Two-electron density-matrix bounds for SiO₂ with Si–O1 at 1.8 Å, (12e, 10o)

The model geometry is linear, with these bond lengths in Å: each Si–O 1.52. From there Si–O1 is set to 1.8 Å, the pieces moving rigidly. H is the Coulomb Hamiltonian of 12 electrons in the 10 natural orbitals of a ¹A₁ CASSCF/cc-pVDZ solution, with 9 inner orbitals (7 a₁, 1 b₁, 1 b₂) kept full. This finite model is defined by its integrals in double precision, and its lower bounds say nothing about the continuum.

Orbitals (C2v labels; main atomic weights; outer means beyond the valence shells):
1 (b₁), 2 (b₂): π(Si–O); O2 2p 50%, Si 3p 27%
3 (a₁): σ(Si–O2); O2 2p 60%, Si 3s 33%
4 (b₁), 5 (b₂): nonbonding π; O1 2p 66%, O2 2p 32%
6 (a₁): σ(Si–O1); O1 2p 56%, O2 2p 16%
7 (a₁): σ*(Si–O); Si 3s 48%, O1 2p 32%
8 (b₁), 9 (b₂): π*(Si–O); Si 3p 68%, O2 2p 15%
10 (a₁): partly outer σ

The determinant Φ with occupations |2222220000⟩ lies at −438.5509 hartree. E is H's lowest singlet eigenvalue, in millihartree (mEh) from there, and −E will be called the correlation energy. How closely does each positivity condition bound E, and what does it forbid?

Energy bounds are rounded outwards (lower ones down, upper ones up). The gaps and percentages that follow come from the printed numbers, and are rounded down where marked ≥.

⟨H⟩ is linear in the one- and two-electron density matrices (the moments), so its minimum under conditions that every state obeys is a lower bound, here certified in interval arithmetic. The minimizing moments are called the optimum. With annihilators a, occupations n = a†a and their total N, ⟨B†B⟩ ≥ 0 for any linear combination B of monomials aa (D), a†a† (Q) or a†a (G). For aaa (T1) or a†aa (T2), the three-electron terms cancel in ⟨B†B + BB†⟩ ≥ 0. The moments are spin-invariant, and obey the sum rules ⟨X(N − 12)⟩ = ⟨XS_z⟩ = 0 for X = 1 or a†a. So the 12 electrons form 21 singlet and 45 triplet pairs, and the 8 holes 10 and 18. The 755 distinct moments fill blocks of these sizes.
operators | A₁ | A₂ | B₁ | B₂
D, Q, spin 0 | 22 | 9 | 12 | 12
D, Q, spin 1 | 12 | 9 | 12 | 12
G, spin 0 | 34 | 18 | 24 | 24
G, spin 1 | 34 | 18 | 24 | 24
T1, spin 1/2 | 92 | 72 | 83 | 83
T1, spin 3/2 | 28 | 36 | 28 | 28
T2, spin 1/2 | 280 | 216 | 252 | 252
T2, spin 3/2 | 120 | 108 | 111 | 111

H couples Φ by V = 150 mEh to a function with occupations |2222202000⟩ that lies Δ = 797 above it, so those two alone reach about Δ/2 − √(V² + Δ²/4) = −27. Full CI (3,588 ¹A₁ functions) gives a state Ψ with the leading weights |2222220000⟩ 0.875, |2222202000⟩ 0.015, |2221211100⟩ 0.015, |2222111010⟩ 0.015, |2221120110⟩ 0.010, |1122220110⟩ 0.0056 and occupations 1.971, 1.971, 1.966, 1.954, 1.954, 1.916, 0.101, 0.073, 0.073, 0.021. Ψ proves E ≤ −192.20 and is numerically exact, so a lower bound's gap to that is its own slack. Among cheaper upper bounds, CISD (97 functions) gives −164, CISDT (473 functions) gives −179.1 and CISDTQ (1,435 functions) gives −190.0.

In the ladder, Pauli caps each spin orbital at one electron. An eigenvalue is the least value of a condition's mean square over B with coefficients of norm 1, and the last column has those below −10⁻⁵ of the next two conditions, at each optimum.
conditions | E ≥ | gap | gap over −E | seconds | eigenvalues
D | −18118 | 17925.8 | 9327% | 0.3 | Q −5.0, G −30
D+Pauli | −15900 | 15707.8 | 8173% | 0.4 | Q −1.0, G −10
DQ | −2356 | 2163.8 | 1126% | 0.3 | G −2.8, T1 −0.50
DG | −243.3 | 51.1 | 27% | 0.4 | Q −0.077, T1 −0.070
DQG | −219.7 | 27.5 | 14% | 0.4 | T1 −0.011, T2 −0.021
DQG+T1 | −211.68 | 19.48 | 10% | 1.0 | T2 −0.017
DQG+T2 | −194.52 | 2.32 | 1.2% | 8.8 | –
DQG+T1+T2 | −194.52 | 2.32 | 1.2% | 9.8 | –

D alone lets orbital 6 [σ(Si–O1)] hold 4.48 electrons, and Pauli closes 12% of the D gap.

The D+Pauli optimum violates Q, for example on orbitals 4, 5 [nonbonding π]. For B = a†₄↑a†₅↓, B†B = (1−n₄↑)(1−n₅↓) = 1 − n₄↑ − n₅↓ + n₄↑n₅↓ has the mean 0.004 in Ψ, but −0.989 in that optimum. In all, Q closes 86% of the D+Pauli gap. Imposing this inequality alone gives E ≥ −15878, or 0.2% of the gain from Q. All of Q on these 2 orbitals gives E ≥ −15848, or 0.4% of that gain.

The DQ optimum violates G, for example on orbitals 1, 2 [π(Si–O)] and 4, 5 [nonbonding π]. Take B₁ = a†₂↓a₅↓ and B₂ = a†₁↑a₄↑.
rounded mean of | Ψ | DQ
B₁†B₁ = (1−n₂↓)n₅↓ = n₅↓ − n₂↓n₅↓ | 0.015 | −0.030
B₂†B₂ = (1−n₁↑)n₄↑ = n₄↑ − n₁↑n₄↑ | 0.015 | −0.030
B₁†B₂ = a†₅↓a₂↓a†₁↑a₄↑ = −a†₁↑a†₅↓a₄↑a₂↓ | −0.001 | 0.526
The last column's −0.030 for B₁ is already impossible, and the cross term makes it worse. For B = B₁ − B₂, ⟨B†B⟩ = −0.030 − 0.030 − 2×0.526 = −1.112, against 0.032 in Ψ. In all, G closes 99% of the DQ gap. Imposing this 2×2 block alone gives E ≥ −2352, or 0.2% of the gain from G. All of G on these 4 orbitals gives E ≥ −2344, or 0.6% of that gain.

The DG optimum violates Q, for example on orbitals 1, 2 [π(Si–O)] and 4, 5 [nonbonding π]. Take B₁ = a†₂↑a†₅↓ and B₂ = a†₁↑a†₄↓.
rounded mean of | Ψ | DG
B₁†B₁ = (1−n₂↑)(1−n₅↓) = 1 − n₂↑ − n₅↓ + n₂↑n₅↓ | 0.001 | −0.001
B₂†B₂ = (1−n₁↑)(1−n₄↓) = 1 − n₁↑ − n₄↓ + n₁↑n₄↓ | 0.001 | −0.001
B₁†B₂ = a₅↓a₂↑a†₁↑a†₄↓ = a†₁↑a†₄↓a₅↓a₂↑ | 0.000 | 0.015
The last column's −0.001 for B₁ is already impossible, and the cross term makes it worse. For B = B₁ − B₂, ⟨B†B⟩ = −0.001 − 0.001 − 2×0.015 = −0.032, against 0.002 in Ψ. In all, Q closes 46% of the DG gap. Imposing this 2×2 block alone gains next to nothing. All of Q on these 4 orbitals gives E ≥ −241.7, or 6.8% of the gain from Q.

The DQG optimum violates T1, for example on orbitals 6 [σ(Si–O1)], 7 [σ*(Si–O)] and 10 [partly outer σ]. For B = a₁₀↑a₇↑a₆↑ (braces are anticommutators), {B†, B} = n₆↑n₇↑n₁₀↑ + (1−n₆↑)(1−n₇↑)(1−n₁₀↑) = 1 − n₆↑ − n₇↑ − n₁₀↑ + n₆↑n₇↑ + n₆↑n₁₀↑ + n₇↑n₁₀↑ has the mean 0.002 in Ψ, but −0.005 in that optimum. In all, T1 closes 29% of the DQG gap. Imposing this inequality alone gives E ≥ −219.2, or 6.2% of the gain from T1. All of T1 on these 3 orbitals gives E ≥ −219.2, or 6.2% of that gain.

The DQG optimum violates T2, for example on orbitals 1, 2 [π(Si–O)], 5 [nonbonding π] and 8, 9 [π*(Si–O)]. Take B₁ = a†₁↑a₅↑a₂↑ and B₂ = a†₈↑a₉↑a₅↑.
rounded mean of | Ψ | DQG
{B₁†, B₁} = (1−n₁↑)n₂↑n₅↑ + n₁↑(1−n₂↑)(1−n₅↑) = n₁↑ − n₁↑n₂↑ − n₁↑n₅↑ + n₂↑n₅↑ | 0.013 | 0.023
{B₂†, B₂} = n₅↑(1−n₈↑)n₉↑ + (1−n₅↑)n₈↑(1−n₉↑) | 0.013 | 0.004
{B₁†, B₂} = −[n₅↑ + (1−n₅↑)]a†₂↑a†₈↑a₉↑a₁↑ = −a†₂↑a†₈↑a₉↑a₁↑ | 0.011 | 0.015
In the last column the cross term's size exceeds the Cauchy–Schwarz limit √(0.023×0.004) = 0.010. For B = B₁ − 2B₂, ⟨B†B + BB†⟩ = 0.023 + 4×0.004 − 4×0.015 = −0.021, against 0.021 in Ψ. In all, T2 closes 92% of the DQG gap. Imposing this 2×2 block alone gives E ≥ −219.4, or 1.2% of the gain from T2. All of T2 on these 5 orbitals gives E ≥ −218.4, or 5.2% of that gain.

The DQG+T1 optimum violates T2, for example on orbitals 2 [π(Si–O)], 4, 5 [nonbonding π] and 8, 9 [π*(Si–O)]. Take B₁ = a†₄↑a₅↑a₂↑ and B₂ = a†₈↑a₉↑a₂↑.
rounded mean of | Ψ | DQG+T1
{B₁†, B₁} = n₂↑(1−n₄↑)n₅↑ + (1−n₂↑)n₄↑(1−n₅↑) = n₄↑ − n₂↑n₄↑ + n₂↑n₅↑ − n₄↑n₅↑ | 0.0188 | 0.0297
{B₂†, B₂} = n₂↑(1−n₈↑)n₉↑ + (1−n₂↑)n₈↑(1−n₉↑) | 0.0198 | 0.0155
{B₁†, B₂} = [n₂↑ + (1−n₂↑)]a†₅↑a†₈↑a₉↑a₄↑ = a†₅↑a†₈↑a₉↑a₄↑ | 0.0174 | 0.0226
In the last column the cross term's size exceeds the Cauchy–Schwarz limit √(0.0297×0.0155) = 0.0215. For B = 2B₁ − 3B₂, ⟨B†B + BB†⟩ = 4×0.0297 + 9×0.0155 − 12×0.0226 = −0.0129, against 0.0446 in Ψ. In all, T2 closes 88% of the DQG+T1 gap. Imposing this 2×2 block alone gives E ≥ −211.64, or 0.2% of the gain from T2. All of T2 on these 5 orbitals gives E ≥ −211.23, or 2.6% of that gain.

The optima's moments, here and above, are uncertified. In this selection, n with no arrow counts both spins, and S is an orbital's spin.
rounded mean of | Ψ | DQG+T1+T2 | DQG+T1 | DQG | DQ
n₁, n₂ | 1.971 | 1.969 | 1.956 | 1.955 | 1.460
n₃ | 1.966 | 1.964 | 1.961 | 1.956 | 1.220
n₄, n₅ | 1.954 | 1.952 | 1.941 | 1.938 | 1.025
n₆ | 1.916 | 1.913 | 1.908 | 1.904 | 1.033
n₇ | 0.101 | 0.105 | 0.140 | 0.153 | 1.195
n₈, n₉ | 0.073 | 0.077 | 0.086 | 0.086 | 1.448
n₁₀ | 0.021 | 0.022 | 0.025 | 0.028 | 0.686
a†₇↑a†₇↓a₆↓a₆↑ | −0.122 | −0.124 | −0.136 | −0.152 | −0.104
a†₈↑a†₈↓a₄↓a₄↑ | −0.068 | −0.070 | −0.091 | −0.096 | −0.044
a†₈↑a†₈↓a₁↓a₁↑ | −0.060 | −0.062 | −0.080 | −0.083 | 0.009
S₆·S₇ | −0.023 | −0.022 | −0.020 | −0.018 | 0.152
S₄·S₈ | −0.022 | −0.023 | −0.019 | −0.019 | 0.116

So −194.52 ≤ E ≤ −192.20. CISD provably holds at least 164/219.7 ≥ 74.6% of the correlation energy by DQG, and 164/194.52 ≥ 84.3% by DQG+T1+T2.